Building a superpotential for a Coulomb potential with core polarization, one function at a time

In the continuum in three dimensions, H = −½∇² + V(r) in atomic units, with V(r) = −1/r − 0.5/(r² + 4)². Bound the lowest level E with ℓ = 0 and with ℓ = 1 by factorizing H. Errors are relative to the binding energy.

Bounds are rounded outwards (lower ones down, upper ones up). Errors come from the printed numbers, unless stated otherwise; those marked "under" are worst cases, rounded up.

For ℓ = 0 and any φ(r), let A = d/dr − 1/r + φ. On reduced radial functions H = ½A†A + L, where L = V + ½(φ′ + 2φ/r − φ²), so E ≥ inf L (Barta), as A†A ≥ 0. If the solution of Au = 0 has a finite norm and energy, it gives the upper bound ⟨L⟩. Maximizing inf L is a convex problem. Of 27 candidate terms, each step adds the one that does best and can be rounded and proved in interval arithmetic, with near ties going to the shorter formula. A few of the others, picked by rank, are compared with it, using unrounded and uncertified optima. The tables give each step's bounds, L at a few radii, and the time to round and prove the lower bound. Errors are measured from the middle of the node count's interval.

1. Alone, a constant leaves an error of 0.94%. Using 1/(5 + r) instead would make it 19 times as large, and using e^(−0.2r) instead would make it 22 times as large. With φ = 1.016, L = 0.016/r − 0.516128 − 0.5/(4 + r²)² ≥ −0.5202, tightest at r ≈ 1.0. Here u = r exp(−1.016r).
2. Adding r/(4 + r²) removes 74% of the error. That gain would be 89% as large with r e^(−0.5r), 81% with r e^(−0.04r²) and under 1% with 1/r. With φ = 1 + 0.06r/(4 + r²), L = −0.5 + 0.09/(4 + r²) − 0.06r/(4 + r²) − 0.5/(4 + r²)² − 0.0618r²/(4 + r²)² ≥ −0.5166, tightest at r ≈ 1.2. Here u = r (4 + r²)^(−0.03) exp(−r).
3. Adding r e^(−r) removes 86% of the error. That gain would be 84% as large with r/(1 + r²), 62% with e^(−0.5r) and 28% with 1/√r. With φ = 1.0015 + 0.077r/(4 + r²) − 0.014r e^(−r), L = 0.0015/r − 0.501501125 + 0.1155/(4 + r²) − 0.0771155r/(4 + r²) − 0.021e^(−r) + 0.021021r e^(−r) − 0.5/(4 + r²)² − 0.0799645r²/(4 + r²)² + 0.001078r²e^(−r)/(4 + r²) − 0.000098r²e^(−2r) ≥ −0.51552, tightest at r ≈ 0.51 and 1.7.
4. Adding e^(−0.2r) removes 90% of the error. That gain would be 99% as large with 1/(5 + r). With φ = 1.0103 + 0.06486r/(4 + r²) − 0.009r e^(−r) − 0.010067e^(−0.2r), φ′ = −0.06486(2 + r)(r − 2)/(4 + r²)² + 0.009(r − 1)e^(−r) + 0.0020134e^(−0.2r) and L ≥ −0.515357, tightest at r ≈ 0.30, 1.2 and 2.7.
5. Adding r/√(1 + r²) removes 88% of the error. That gain would be 80% as large with r/(1 + r²). With φ = 1.0157 + 0.0682r/(4 + r²) − 0.005947r e^(−r) − 0.0156985e^(−0.2r) − 0.0036705r/√(1 + r²), φ′ = −0.0682(2 + r)(r − 2)/(4 + r²)² + 0.005947(r − 1)e^(−r) + 0.0031397e^(−0.2r) − 0.0036705/(1 + r²)^(3/2) and L ≥ −0.5153412, tightest at r ≈ 0.48, 1.3 and 2.7.

A validated node count gives −0.515339118 < E < −0.515339117.
step | lower | error | upper | error | L(0.2) | L(0.66) | L(1.3) | L(2.3) | L(5) | time
1 | −0.5202 | 0.94% | −0.515325 | 0.0027% | −0.4668 | −0.5173 | −0.5193 | −0.5150 | −0.5135 | 9 ms
2 | −0.5166 | 0.24% | −0.5153367 | 0.00047% | −0.5115 | −0.5154 | −0.5166 | −0.5147 | −0.5097 | 20 ms
3 | −0.51552 | 0.035% | −0.51533891 | 0.000040% | −0.51380 | −0.51549 | −0.51549 | −0.51540 | −0.51291 | 80 ms
4 | −0.515357 | 0.0035% | −0.5153391156 | under 5×10⁻⁷% | −0.515289 | −0.515328 | −0.515355 | −0.515350 | −0.515046 | 0.1 s
5 | −0.5153412 | 0.00040% | −0.5153391174 | under 2×10⁻⁷% | −0.5153346 | −0.5153399 | −0.5153411 | −0.5153402 | −0.5152692 | 0.2 s

Refitting without one term multiplies the final unrounded error by 1500 (a constant), 150 (r/(4 + r²)), 50 (r e^(−r)), 22 (e^(−0.2r)) and 8.7 (r/√(1 + r²)). At step 4 the dual optimum (uncertified), the lowest-energy distribution that these terms can't rule out, puts probabilities 0.122, 0.610 and 0.268 at r ≈ 0.320, 1.14 and 2.75. Its ⟨r⟩ ≈ 1.47 and ⟨V⟩ ≈ −1.03 compare with the true 1.48 and −1.03.

For ℓ = 1, L = V + ½(φ′ + 4φ/r − φ²).

1. Alone, a constant leaves an error of 2.7%. Using 1/(20 + r) instead would make it 3.2 times as large, and using e^(−0.05r) instead would make it 3.8 times as large. With φ = 0.51, L = 0.02/r − 0.13005 − 0.5/(4 + r²)² ≥ −0.1304, tightest at r ≈ 1.1 and ∞. Here u = r² exp(−0.51r).
2. Adding r/√(25 + r²) removes 96% of the error. That gain would be 99% as large with r/(4 + r²). With φ = 0.5203 − 0.01616r/√(25 + r²), L = 0.0406/r − 0.135356045 − 0.0404/√(25 + r²) + 0.008408048r/√(25 + r²) − 0.0001305728r²/(25 + r²) + 0.00808r²/(25 + r²)^(3/2) − 0.5/(4 + r²)² ≥ −0.1271, tightest at r ≈ 2.2 and 5.1. Here u = r² exp(0.01616√(25 + r²) − 0.5203r).
3. Adding r/√(1 + r²) removes 44% of the error. That gain would be 78% as large with r/(4 + r²). With φ = 0.5 − 0.018r/√(25 + r²) + 0.02166r/√(1 + r²), φ′ = −0.45/(25 + r²)^(3/2) + 0.02166/(1 + r²)^(3/2) and L ≥ −0.127038, tightest at r ≈ 1.8 and 5.1.

A validated node count gives −0.126958830 < E < −0.126958829.
step | lower | error | upper | error | L(1) | L(2.7) | L(4.6) | L(7.2) | L(10) | time
1 | −0.1304 | 2.7% | −0.1269565 | 0.0018% | −0.1300 | −0.1266 | −0.1265 | −0.1274 | −0.1281 | 9 ms
2 | −0.1271 | 0.11% | −0.12695809 | 0.00058% | −0.12097 | −0.12706 | −0.12709 | −0.12705 | −0.12696 | 40 ms
3 | −0.127038 | 0.062% | −0.126958778 | 0.000041% | −0.12526 | −0.126933 | −0.127029 | −0.126971 | −0.126847 | 60 ms

At step 3 the dual optimum (uncertified), the lowest-energy distribution that these terms can't rule out, puts probabilities 0.175 and 0.825 at r ≈ 1.80 and 5.27. Its ⟨r⟩ ≈ 4.66 and ⟨V⟩ ≈ −0.256 compare with the true 4.92 and −0.256.

These factorizations alone put the excitation energy between 0.388301 and 0.388383.